Blume–Capel model on the honeycomb lattice, with J₁, J₃ and D

The infinite honeycomb lattice consists of the integer points (x, y) with x − y not divisible by 3, with metric R² = x² + xy + y². Each site has a spin S = 0 or ±1, and H = Σ J SᵢSⱼ + Σ D Sᵢ², counting each pair once, with couplings labelled by symmetry class.

class | R² | example | pairs per site
1 | 1 | (1,0) to (0,1) | 3/2
3 | 4 | (−1,0) to (1,0) | 3/2

Bound the ground-state energy per site, E₀, for (J₁, J₃, D) = (−10, 4, 9), (−3, 1, 3), (3, −1, 3), (−4, 1, 2) and (5, −2, 2).

With spatial averages Q = ⟨S²⟩ and C = ⟨SᵢSⱼ⟩, the energy per site is E = (3/2)J₁C₁ + (3/2)J₃C₃ + DQ. An inequality that holds in every state of a small cluster can be averaged over all the cluster's symmetry images. That makes it a linear constraint on these moments in any configuration, periodic or not. Below, a, b, c, … are the values on a cluster's sites, in order, and brackets give the classes of their pairs. Each step adds a constraint that the last optimum violates, and minimizes E again. The steps were picked from a wider search, with the final certificate known.

For (−10, 4, 9), E = 9Q − 15C₁ + 6C₃. Term by term, E ≥ −21 at the moments (Q, C₁, C₃) = (0, 1, −1).
On the pair a (1,0), b (0,1) [in class 1], the integer N = b−a has ⟨N⟩ = 0 and ⟨N²⟩ = 2Q − 2C₁, so N(N−1) ≥ 0 gives L₁ = Q − C₁ ≥ 0. It was −1 at the last optimum; now linear programming gives E ≥ −12 at (1, 1, −1).
On the 4-site cluster a (1,0), b (2,0), c (0,1), d (1,2) [ab, ac in class 1; bc, bd, cd in a further class 2, with R² = 3; ad in 3], N = 3a−2b−2c+d has ⟨N⟩ = 0 and ⟨N²⟩ = 18Q − 24C₁ + 6C₃, so N(N−1) ≥ 0 gives L₂ = 3Q − 4C₁ + C₃ ≥ 0. It was −2; now E ≥ −9/2 at (1, 1/2, −1).
On the sites of L₂, 2a² − 3ab − 3ac + 2ad + 2bc − bd − cd ≥ −2 in all 3⁴ states, so L₃ = 1 + Q − 3C₁ + C₃ ≥ 0. It was −1/2; now E ≥ −18/5 at (3/5, 1/5, −1).
On (−1,0), (1,0) [in class 3], a² + b² + 2ab ≥ 0 in all 3² states, so L₄ = Q + C₃ ≥ 0. It was −2/5; now E ≥ −3 at (2/3, 1/3, −2/3).
On a (1,−1), b (−1,0), c (1,0), d (2,0), e (0,1), add these lines, whose means follow the arrows:
  8c² + 3b² + 2(a² + e²) + d² → 16Q
  −3cd − 8(ac + ce) → −19C₁
  9bc → 9C₃
  4ae + 2(ad + de) − 4(ab + be) → 0, in class 2
Over 3⁵ states the least sum is 0, so L₅ = 16Q − 19C₁ + 9C₃ ≥ 0. It was −5/3; now E ≥ −54/23 at (17/23, 11/23, −7/23).
On a (1,−1), b (1,0), c (2,0), d (0,1), e (2,1), f (0,2), add:
  2b² + c² + d² + e² → 5Q
  −df − 2(ab + bc + bd + ce) → −9C₁
  2de + cf → 3C₃
  ac + ad − (cd + ef) → 0, in class 2
Over 3⁶ states the least sum is −1, so L₆ = 1 + 5Q − 9C₁ + 3C₃ ≥ 0. It was −12/23; now E ≥ −2 at (1, 1/3, −1).
The certificate is E + 2 = (2/3)L₄ + (5/3)L₆ + (1/3)(1 + C₃), in which no term is negative. From above, a search of periodic cells suggests S = −1 where x − y ≡ 1, 2 mod 6; otherwise S = +1 (4-site cell). Per cell SᵢSⱼ sums to 2 over 6 and −6 over 6 pairs, which matches the optimum, so E₀ = −2.
Relative to the ordering energy (a uniformly random configuration’s energy minus this one’s), 6 + 2 = 8, the gap went 238%, 125%, 31%, 20%, 13%, 4.3%, 0, and dropping one constraint reopens it to 1.0% (L₄) or 4.3% (L₆). For general couplings the multipliers are (5J₁ + 6D)/6 on L₄, −J₁/6 on L₆ and (9J₃ − 2J₁ − 6D)/6 on (1 + C₃). Varying D alone, the proof holds for 25/3 ≤ D ≤ 28/3.

For (−3, 1, 3), E = 3Q − (9/2)C₁ + (3/2)C₃. With L₁ to L₆, E ≥ −9/35 at (17/35, 11/35, −1/5).
On a (2,−2), b (0,−1), c (1,−1), d (3,−1), e (1,0), f (2,0), g (−1,1), k (0,1), l (2,1), m (0,2), add:
  10(c² + f² + k²) + 4(a² + b² + d² + e² + g² + l² + m²) → 58Q
  −6(ce + ef + ek) − 11(ac + bc + df + fl + gk + km) → −84C₁
  5(af + bk + cd + cg + fm + kl) → 30C₃
  4(ab + dl + gm) + 3(ae + be + de + eg + el + em) − 4(cf + ck + fk) − 6(ad + bg + lm) → 0, in class 2
Over 3¹⁰ states the least sum is 0, so L₇ = 29Q − 42C₁ + 15C₃ ≥ 0. It was −74/35; now E ≥ −1/8 at (3/4, 2/3, 5/12).
On the sites of L₇, add:
  7e² + 6(c² + f² + k²) + 2(a² + b² + d² + g² + l² + m²) → 37Q
  −6(ac + bc + df + fl + gk + km) − 7(ce + ef + ek) → −57C₁
  3(af + bk + cd + cg + fm + kl) → 18C₃
  2(ab + dl + gm) + ae + be + de + eg + el + em − 4(ad + bg + lm) → 0, in class 2
Over 3¹⁰ states the least sum is −2, so L₈ = 2 + 37Q − 57C₁ + 18C₃ ≥ 0. It was −3/4; now E ≥ −1/11 at (6/11, 16/33, 10/33).
The certificate is E + 1/11 = (1/22)L₇ + (1/22)L₈. Take S = −1 at (1,−3), (2,−3), (0,−2), (2,−2), (0,−1), (1,−1), (−1,0), (1,0), (−1,1), (0,1); S = +1 at (2,1), (3,1), (1,2), (3,2), (1,3), (2,3), (0,4), (2,4), (0,5), (1,5); otherwise S = 0, with periods (6,0), (−4,8) (32-site cell). Per cell SᵢSⱼ sums to 22 over 48 and 4 over 48 pairs, and the moments are (5/8, 11/24, 1/12), so −1/11 ≤ E₀ ≤ −1/16. The gap, (1/22)·(1/8) + (1/22)·(1/2) = 5/176, comes from L₇ = 1/8 and L₈ = 1/2. The search did not close it.
Relative to the ordering energy, 2 + 1/16 = 33/16, the gap went 9.4%, 3.0%, 1.4%, and dropping one constraint widens it to 4.4% (L₇) or 3.0% (L₈). The simpler choice of S = −1 everywhere has moments (1, 1, 1), so the certificate's nonzero term is L₇ = 2, and it lies (1/22)·2 = 1/11 above the lower bound.

For (3, −1, 3), E = 3Q + (9/2)C₁ − (3/2)C₃. With L₁ to L₈, E ≥ −6 at (0, −1, 1).
On the sites of L₄, (a−b)(a−b−1) ≥ 0 gives L₉ = Q − C₃ ≥ 0. It was −1; now E ≥ −9/2 at (0, −1, 0).
On the sites of L₁, a² + b² + 2ab ≥ 0 in all 3² states, so L₁₀ = Q + C₁ ≥ 0. It was −1; now E ≥ −3 at (1, −1, 1).
On the sites of L₂, 4a² + b² + c² + 4ab + 4ac − 2ad + 2bc − bd − cd ≥ 0 in all 3⁴ states, so L₁₁ = 3Q + 4C₁ − C₃ ≥ 0. It was −2; now E ≥ −3/4 at (1, −1/2, 1).
On the sites of L₂, 2a² + 3ab + 3ac − 2ad + 2bc − bd − cd ≥ −2 in all 3⁴ states, so L₁₂ = 1 + Q + 3C₁ − C₃ ≥ 0. It was −1/2; now E ≥ −1/2 at (2/3, −1/3, 2/3).
On the sites of L₇, add:
  10(c² + f² + k²) + 4(a² + b² + d² + e² + g² + l² + m²) → 58Q
  11(ac + bc + df + fl + gk + km) + 6(ce + ef + ek) → 84C₁
  −5(af + bk + cd + cg + fm + kl) → −30C₃
  4(ab + dl + gm) + 3(ae + be + de + eg + el + em) − 4(cf + ck + fk) − 6(ad + bg + lm) → 0, in class 2
Over 3¹⁰ states the least sum is 0, so L₁₃ = 29Q + 42C₁ − 15C₃ ≥ 0. It was −14/3; now E ≥ −3/20 at (9/10, −4/5, −1/2).
On the sites of L₇, add:
  7e² + 6(c² + f² + k²) + 2(a² + b² + d² + g² + l² + m²) → 37Q
  7(ce + ef + ek) + 6(ac + bc + df + fl + gk + km) → 57C₁
  −3(af + bk + cd + cg + fm + kl) → −18C₃
  2(ab + dl + gm) + ae + be + de + eg + el + em − 4(ad + bg + lm) → 0, in class 2
Over 3¹⁰ states the least sum is −2, so L₁₄ = 2 + 37Q + 57C₁ − 18C₃ ≥ 0. It was −13/10; now E ≥ −1/11 at (6/11, −16/33, −10/33).
The certificate is E + 1/11 = (1/22)L₁₃ + (1/22)L₁₄. Take S = −1 at (1,−3), (0,−1), (2,0), (4,0), (0,1), (1,2), (−1,3), (0,4), (2,4), (1,6); S = +1 at (0,−2), (−1,0), (1,0), (2,1), (0,2), (1,3), (−1,4), (3,4), (1,5), (0,7); otherwise S = 0, with periods (6,0), (−4,8) (32-site cell). Per cell SᵢSⱼ sums to −22 over 48 and −4 over 48 pairs, and the moments are (5/8, −11/24, −1/12), so −1/11 ≤ E₀ ≤ −1/16. The gap, (1/22)·(1/8) + (1/22)·(1/2) = 5/176, comes from L₁₃ = 1/8 and L₁₄ = 1/2. The search did not close it.
Relative to the ordering energy, 2 + 1/16 = 33/16, the gap went 288%, 215%, 142%, 33%, 21%, 4.2%, 1.4%, and dropping one constraint widens it to 4.6% (L₁₃) or 4.2% (L₁₄). The simpler choice of S = −1 where x − y ≡ 1 mod 3; otherwise S = +1 (2-site cell) has moments (1, −1, −1), so the certificate's nonzero term is L₁₃ = 2, and it lies (1/22)·2 = 1/11 above the lower bound.

For (−4, 1, 2), E = 2Q − 6C₁ + (3/2)C₃. With L₁ to L₁₄, E ≥ −5/2 at (1, 1, 1).
The certificate is E + 5/2 = (7/4)L₃ + (1/4)L₉ + (3/4)(1 − C₁). Take S = −1 everywhere. Per cell SᵢSⱼ sums to 3 over 3 and 3 over 3 pairs, which matches the optimum, so E₀ = −5/2.
For general couplings the multipliers are (3J₃ + 2D)/4 on L₃, (2D − 3J₃)/4 on L₉ and (−6J₁ − 9J₃ − 6D)/4 on (1 − C₁). Varying D alone, the proof holds for 3/2 ≤ D ≤ 5/2.

For (5, −2, 2), E = 2Q + (15/2)C₁ − 3C₃. With L₁ to L₁₄, E ≥ −7/2 at (1, −1/3, 1).
The certificate is E + 7/2 = (5/28)L₁₃ + (89/28)(1 − Q) + (9/28)(1 − C₃). Take S = −1 where x + y ≡ 0 mod 2; otherwise S = +1 (4-site cell). Per cell SᵢSⱼ sums to −2 over 6 and 6 over 6 pairs, which matches the optimum, so E₀ = −7/2.
For general couplings the multipliers are J₁/28 on L₁₃, (29J₁ − 28D)/28 on (1 − Q) and (−15J₁ − 42J₃)/28 on (1 − C₃). Varying J₃ alone, the proof holds for J₃ ≤ −25/14.

The searches whose results were kept took 5 s.